Ground-state bootstrap of a Kerr oscillator and one linear mode with three-photon driving

Bosonic modes a and b have, with no cut-off on the number of quanta,
  H = a†²a² − 3a†a − 0.5(a†³ + a³) + 2b†b + (a†b + b†a).
Bound its lowest eigenvalue E₀ on both sides.

Bounds, including derived ones, are rounded outwards (lower ones down, upper ones up). Widths, growth factors and percentages come from the printed numbers, and keep two significant digits.

H conserves a†a + b†b modulo 3. Means are taken in a ground state, averaged over all phase rotations that fix H and complex conjugation, so they are real. The equations of motion are
  [a, H] = 2a†a² − 1.5a†² − 3a + b
  [b, H] = a + 2b
Stationarity, ⟨[O, H]⟩ = 0, gives
  O = a†b: −2⟨a†b†a²⟩ + 1.5⟨a²b⟩ + ⟨a†a⟩ + 5⟨b†a⟩ − ⟨b†b⟩ = 0
  O = a³: 6⟨a†a⁴⟩ − 4.5⟨a†²a²⟩ − 3⟨a³⟩ + 3⟨a²b⟩ − 9⟨a†a⟩ − 3 = 0
No operator lowers the ground energy, so ⟨O†[H, O]⟩ ≥ 0:
  O = a: −2⟨a†²a²⟩ + 1.5⟨a³⟩ + 3⟨a†a⟩ − ⟨b†a⟩ ≥ 0
  O = a†: 2⟨a†²a²⟩ − 1.5⟨a³⟩ + ⟨a†a⟩ + ⟨b†a⟩ − 3 ≥ 0
  O = b: −⟨b†a⟩ − 2⟨b†b⟩ ≥ 0
  O = b†: ⟨b†a⟩ + 2⟨b†b⟩ + 2 ≥ 0
  O = a†a: 4.5⟨a³⟩ − ⟨b†a⟩ ≥ 0
  O = a†b: 2⟨a†²b†a²b⟩ − 1.5⟨b†a³b⟩ − ⟨a†b†a²⟩ − ⟨a†b†ab⟩ + ⟨b†²ab⟩ − ⟨b†a⟩ − 5⟨b†b⟩ ≥ 0

For a short certificate, H equals −10 + Σ v†Gv, where the positive pivots of G's Gaussian elimination show that it is a sum of squares:
  v = (a†a, 1), G = [0.66, −2.455; −2.455, 9.26], pivots ≈ 0.66, 0.13
    v†Gv = 0.66a†²a² − 4.25a†a + 9.26
  v = (a², a†), G = [0.34, −0.5; −0.5, 0.74], pivots ≈ 0.34, 0.0047
    v†Gv = 0.34a†²a² − 0.5(a†³ + a³) + 0.74a†a + 0.74
  v = (b, a), G = [2, 1; 1, 0.51], pivots ≈ 2.0, 0.010
    v†Gv = 0.51a†a + (a†b + b†a) + 2b†b
So E₀ ≥ −10. With squares only, the optimum has ⟨(a†a − 3)(a†a − 4)⟩ = −0.21, which no whole number of quanta allows. Imposing (a†a − 2)(a†a − 3) ≥ 0, (a†a − 3)(a†a − 4) ≥ 0 and (a†a − 4)(a†a − 5) ≥ 0, chosen near the mean number of quanta that diagonalization gives, closes 2.5% of its distance from the best upper bound found below.

By themselves, squares O†O with O above weight 2 add nothing, since their leading terms can't cancel. They count in the rows that impose both ⟨O†O⟩ ≥ 0 and ⟨O†[H, O]⟩ ≥ 0, which do not use the products. The weights are 1 for a and 2 for b. The table has the least and greatest ⟨H⟩ that the constraints allow, for all O up to a weight, from exactly checked semidefinite duals. The width between them is relative to 0.284, the best upper bound's gain over the best coherent state, whose energy is about −6.699.

constraints | free moments | lower | upper | width | seconds
squares only | 6 | −9.764 | none | — | 0.02
squares and such products | 6 | −9.695 | none | — | 0.02
both, weight 2 | 7 | −9.764 | −1.986 | 27 | 0.04
both, weight 3 | 15 | −7.610 | −3.255 | 15 | 0.06
both, weight 4 | 26 | −7.065 | −6.122 | 3.3 | 0.1
both, weight 5 | 41 | −6.9844 | −6.900 | 0.30 | 0.4
both, weight 6 | 63 | −6.982626 | −6.949 | 0.12 | 3
both, weight 7 | 90 | −6.982615255 | −6.9826104 | 1.7×10⁻⁵ | 13

A trial state with 30 oscillator states a mode gives E₀ ≤ −6.982615247. With constraints left out at weight 7, each bound's distance from the opposite end of the best interval, [−6.982615255, −6.982615247], grows by the factor in brackets:

restriction | lower | upper
O above weight 2 only annihilates | −8.384 (×1.8×10⁸) | −2.246 (×9.8×10⁵)
O above weight 2 has at most one creation operator | −6.9907 (×1.0×10⁶) | −6.873 (×23000)
no O above weight 2 mixes modes | −7.041 (×7.3×10⁶) | −6.638 (×71000)
⟨O†[H, O]⟩ ≥ 0 only to weight 6, stationarity kept | −6.982615295 (×6.0) | −6.98185 (×160)
⟨O†O⟩ only to weight 6 | −6.98261552 (×34) | −6.98185 (×160)

With ⟨H⟩ at most the trial state's energy, the constraints bound other means, beside uncertified values.

mean of | certified at weight 7 | an optimum with squares only
a†a | [3.12053, 3.12054] | 3.71
b†b | [0.70680, 0.70681] | 0.90
a†²a² | [8.78084, 8.78086] | 10.04
a†b + b†a | [−2.95841, −2.95840] | −3.62
a†b†ab | [2.05136, 2.05137] | not fixed

The best coherent state, rounded to a = 1.7 and b = −0.9, gives E₀ ≤ −6.670. The ratio ⟨a†²a²⟩/⟨a†a⟩² is in [0.9017, 0.9018], so the number distribution is narrower than Poisson's. The covariance of a†a and b†b is negative, in [−0.15427, −0.15422].